A one-dimensional cluster ABC with contact forces

The real line holds one particle A of mass 1, one particle B of mass 4 and a fixed centre C. H = Σpᵢ²/2mᵢ + Σgᵢⱼδ(xᵢ − xⱼ) over three pairs (ħ = 1), where g(AB) = 1, g(AC) = −4 and g(BC) = −2. Is ABC stable, and where is the bottom E of its spectrum?

Decimal bounds, including those on the margin of stability, are rounded outwards (lower ones down, upper ones up). Percentages come from the printed bounds.

A pair of reduced mass μ has the cusp exp(−κ|x|), with κ = −μg: κ(AB) = −1 × 4/5 = −4/5, κ(AC) = 4 × 1 = 4 and κ(BC) = 2 × 4 = 8. So AC is bound at −½ × 4 × 4 = −8 and BC is bound at −½ × 8 × 2 = −8.

Share each particle's kinetic energy equally among its attractive pairs (one for A, one for B), which then have reduced masses μ(AC) = 1 and μ(BC) = 4. Dropping the AB repulsion leaves E ≥ −Σμg²/2 = −16.

Barta: E is at least the least Hψ/ψ of any positive ψ. The product ψ of the three cusps cancels every δ, and decays in each gap at the rate a = Σκ of the pairs spanning it. With vᵢ = −∂ᵢ ln ψ/mᵢ, the three orderings up to reflection have
ordering | a | v | Hψ/ψ = −Σ½mv² | probability
ABC | 16/5, 12 | −16/5, −11/5, 0 | −128/25 − 242/25 = −74/5 | 9/28
ACB | 16/5, 36/5 | −16/5, 0, 9/5 | −128/25 − 162/25 = −58/5 | 15/28
BAC | 36/5, 12 | −9/5, −24/5, 0 | −162/25 − 288/25 = −18 | 1/7
The least value, in BAC, proves E ≥ −18. The probabilities go as 1/Πa, and averaging gives E ≤ −474/35 ≤ −13.5428.

The v need not be a gradient. Squaring ∂ᵢ + mᵢvᵢ proves E ≥ −max Σ½mv² whenever the separation speeds of two neighbours, before and after their exchange, add up to at least −2g: −2 for AB, 8 for AC and 4 for BC. The centre C keeps v = 0. The optimum rounds to this, with v reversed and negated in mirror images.
ordering | v | Σ½mv²
ABC | −3.09, −2.11, 0 | 13.67825
ACB | −3.61, 0, 1.89 | 13.66025
BAC | −1.41, −4.39, 0 | 13.61225
In ACB, for instance, AC has 3.61 + 4.39 = 8 with CAB and CB has 1.89 + 2.11 = 4 with ABC. Hence E ≥ −13.67825.

For an upper bound, let the rate in a gap depend freely on the two groups that it separates: a = 3.4 for A–BC, 7.2 for B–AC and 11.7 for C–AB.
ordering | probability, rounded to sum to 1 | v | Σ½mv² | contacts Σga
ABC | 0.3229 | −3.4, −2.075, 0 | 14.39 | 3.4 − 23.4 = −20
ACB | 0.5246 | −3.4, 0, 1.8 | 12.26 | −13.6 − 14.4 = −28
BAC | 0.1525 | −1.8, −4.5, 0 | 16.61 | 7.2 − 46.8 = −39.6
The unrounded entries give E ≤ −13.5750, and sums of 3, 8 and 24 such functions give −13.5830, −13.5974 and −13.5995 (0.29 s).

Against E ≤ −13.5995, relative gaps are 18% for shared kinetic energy, 32% for Barta and 0.43% for the unrounded v, whose bound is −13.6576 (4 ms). Dropping the AB repulsion lowers that to −16.000. Uncertified, the optimum's multipliers (and the trial state) give probability 0.496 (0.514) to ACB, 0.326 (0.329) to ABC and 0.178 (0.157) to BAC, while ⟨δ⟩ is 2.01 (2.14) for AB, 3.58 (3.56) for AC and 7.51 (7.57) for BC.

Thresholds are −8 for A + BC, −8 for B + AC and 0 for C + AB. So ABC is stable, by at least 5.5995 and at most 5.6576, against A + BC.